Matching powers in a factorization for a sextic double well

(a) A particle on the line has H = −d²/dx² + V with V = x⁶/4 + 3x³/2 − 5x²/4 (ħ²/2m = 1). E₀ is its lowest energy. Choose the factorization so as to cancel as much of V as possible. Does it give E₀ exactly?
(b) As in (a), with V = 9x⁶/4 + 9x³/2 − 17x²/4.
(c) As in (a), with V = 4x⁶ + 6x³ − 23x²/4.

Bounds are rounded outwards (lower ones down, upper ones up). Gaps and percentages come from the rounded numbers as printed.

(a) For real W(x), integrating ‖ψ′ + Wψ‖² by parts gives H = A†A + U, with A = d/dx + W and U = V + W′ − W². As A†A ≥ 0, E₀ ≥ inf U, and a number lies under U if the difference can be written with no negative term. Take W = ax³ + bx² + kx + s, and cancel the coefficients in U of
  x⁶: 1/4 − a² = 0, take a = 1/2
  x⁵: −2ab = −b = 0, so b = 0
  x⁴: −2ak − b² = −k = 0, so k = 0
  x³: −2as − 2bk + 3/2 = 3/2 − s = 0, so s = 3/2

With W = x³/2 + 3/2,
  W′ = 3x²/2 and W² = x⁶/4 + 3x³/2 + 9/4
  U = x²/4 − 9/4
  U + 9/4 = x²/4 ≥ 0
so E₀ ≥ −9/4 = −2.25, though not with equality, as U isn't constant.

It pays to cancel less. For W = x³/2 − 3x/50 + 13/10,
  W′ = 3x²/2 − 3/50 and W² = x⁶/4 − 3x⁴/50 + 13x³/10 + 9x²/2500 − 39x/250 + 169/100
  U = 3x⁴/50 + x³/5 + 154x²/625 + 39x/250 − 7/4
  U + 29/16 = (3/50)(x² + 5x/3 + 1/2)² + (37/1875)(x + 105/74)² + 23/2960 ≥ 0
so E₀ ≥ −29/16 > −1.813.

Upper bound. The mean energy of any trial state is at least E₀. Take ψ = φ = e^(−3(x + 4/3)²/2), so that ψ′/φ = −3x − 4. Averaging over the normalized φ², x is Gaussian with mean −4/3 and variance 1/6, so ⟨x⟩ = −4/3, ⟨x²⟩ = 35/18, ⟨x³⟩ = −82/27 and ⟨x⁶⟩ = 92213/5832. Then
  kinetic = ⟨9x² + 24x + 16⟩ = 35/2 − 32 + 16 = 3/2
  potential = ⟨x⁶/4 + 3x³/2 − 5x²/4⟩ = 92213/23328 − 41/9 − 175/72 = −70759/23328
and E₀ ≤ 3/2 − 70759/23328 < −1.533.

So −1.813 ≤ E₀ ≤ −1.533, a gap of 8.3% of the zero-point energy (3.37). Numerically (uncertified) E₀ ≈ −1.7847. On the same scale the lower bounds −2.250 and −1.813 miss it by 14% and 0.84%, and the upper by 7.5%.

(b) Take W = ax³ + bx² + kx + s, and cancel the coefficients in U of
  x⁶: 9/4 − a² = 0, take a = 3/2
  x⁵: −2ab = −3b = 0, so b = 0
  x⁴: −2ak − b² = −3k = 0, so k = 0
  x³: −2as − 2bk + 9/2 = 9/2 − 3s = 0, so s = 3/2

With W = 3x³/2 + 3/2,
  W′ = 9x²/2 and W² = 9x⁶/4 + 9x³/2 + 9/4
  U = x²/4 − 9/4
  U + 9/4 = x²/4 ≥ 0
so E₀ ≥ −9/4 = −2.25, though not with equality, as U isn't constant.

It pays to cancel less. For W = 3x³/2 − x/25 + 7/5,
  W′ = 9x²/2 − 1/25 and W² = 9x⁶/4 − 3x⁴/25 + 21x³/5 + x²/625 − 14x/125 + 49/25
  U = 3x⁴/25 + 3x³/10 + 621x²/2500 + 14x/125 − 2
  U + 103/50 = (3/25)x²(x + 5/4)² + (609/10000)(x + 80/87)² + 37/4350 ≥ 0
so E₀ ≥ −103/50 = −2.06.

Upper bound. Take ψ = φ = e^(−3(x + 1)²), so that ψ′/φ = −6x − 6. Averaging over the normalized φ², x is Gaussian with mean −1 and variance 1/12, so ⟨x⟩ = −1, ⟨x²⟩ = 13/12, ⟨x³⟩ = −5/4 and ⟨x⁶⟩ = 1481/576. Then
  kinetic = ⟨36x² + 72x + 36⟩ = 39 − 72 + 36 = 3
  potential = ⟨9x⁶/4 + 9x³/2 − 17x²/4⟩ = 1481/256 − 45/8 − 221/48 = −3413/768
and E₀ ≤ 3 − 3413/768 = −1109/768 < −1.44.

So −2.06 ≤ E₀ ≤ −1.44, a gap of 12% of the zero-point energy (5.23). Numerically (uncertified) E₀ ≈ −2.028. On the same scale the lower bounds −2.25 and −2.06 miss it by 4.2% and 0.61%, and the upper by 11%.

(c) Take W = ax³ + bx² + kx + s, and cancel the coefficients in U of
  x⁶: 4 − a² = 0, take a = 2
  x⁵: −2ab = −4b = 0, so b = 0
  x⁴: −2ak − b² = −4k = 0, so k = 0
  x³: −2as − 2bk + 6 = 6 − 4s = 0, so s = 3/2

With W = 2x³ + 3/2,
  W′ = 6x² and W² = 4x⁶ + 6x³ + 9/4
  U = x²/4 − 9/4
  U + 9/4 = x²/4 ≥ 0
so E₀ ≥ −9/4 = −2.25, though not with equality, as U isn't constant.

It pays to cancel less. For W = 2x³ − 2x/75 + 43/30,
  W′ = 6x² − 2/75 and W² = 4x⁶ − 8x⁴/75 + 86x³/15 + 4x²/5625 − 86x/1125 + 1849/900
  U = 8x⁴/75 + 4x³/15 + 5609x²/22500 + 86x/1125 − 1873/900
  U + 209/100 = (8/75)(x² + 5x/4 + 1/5)² + (13/450)(x + 2/5)² + 83x²/7500 ≥ 0
so E₀ ≥ −209/100 = −2.09.

Upper bound. Take ψ = φ = e^(−5(x + 3/4)²/2), so that ψ′/φ = −5x − 15/4. Averaging over the normalized φ², x is Gaussian with mean −3/4 and variance 1/10, so ⟨x⟩ = −3/4, ⟨x²⟩ = 53/80, ⟨x³⟩ = −207/320 and ⟨x⁶⟩ = 94281/102400. Then
  kinetic = ⟨25x² + 75x/2 + 225/16⟩ = 265/16 − 225/8 + 225/16 = 5/2
  potential = ⟨4x⁶ + 6x³ − 23x²/4⟩ = 94281/25600 − 621/160 − 1219/320 = −102599/25600
and E₀ ≤ 5/2 − 102599/25600 < −1.50.

So −2.09 ≤ E₀ ≤ −1.50, a gap of 10% of the zero-point energy (5.87). Numerically (uncertified) E₀ ≈ −2.067. On the same scale the lower bounds −2.25 and −2.09 miss it by 3.1% and 0.39%, and the upper by 9.7%.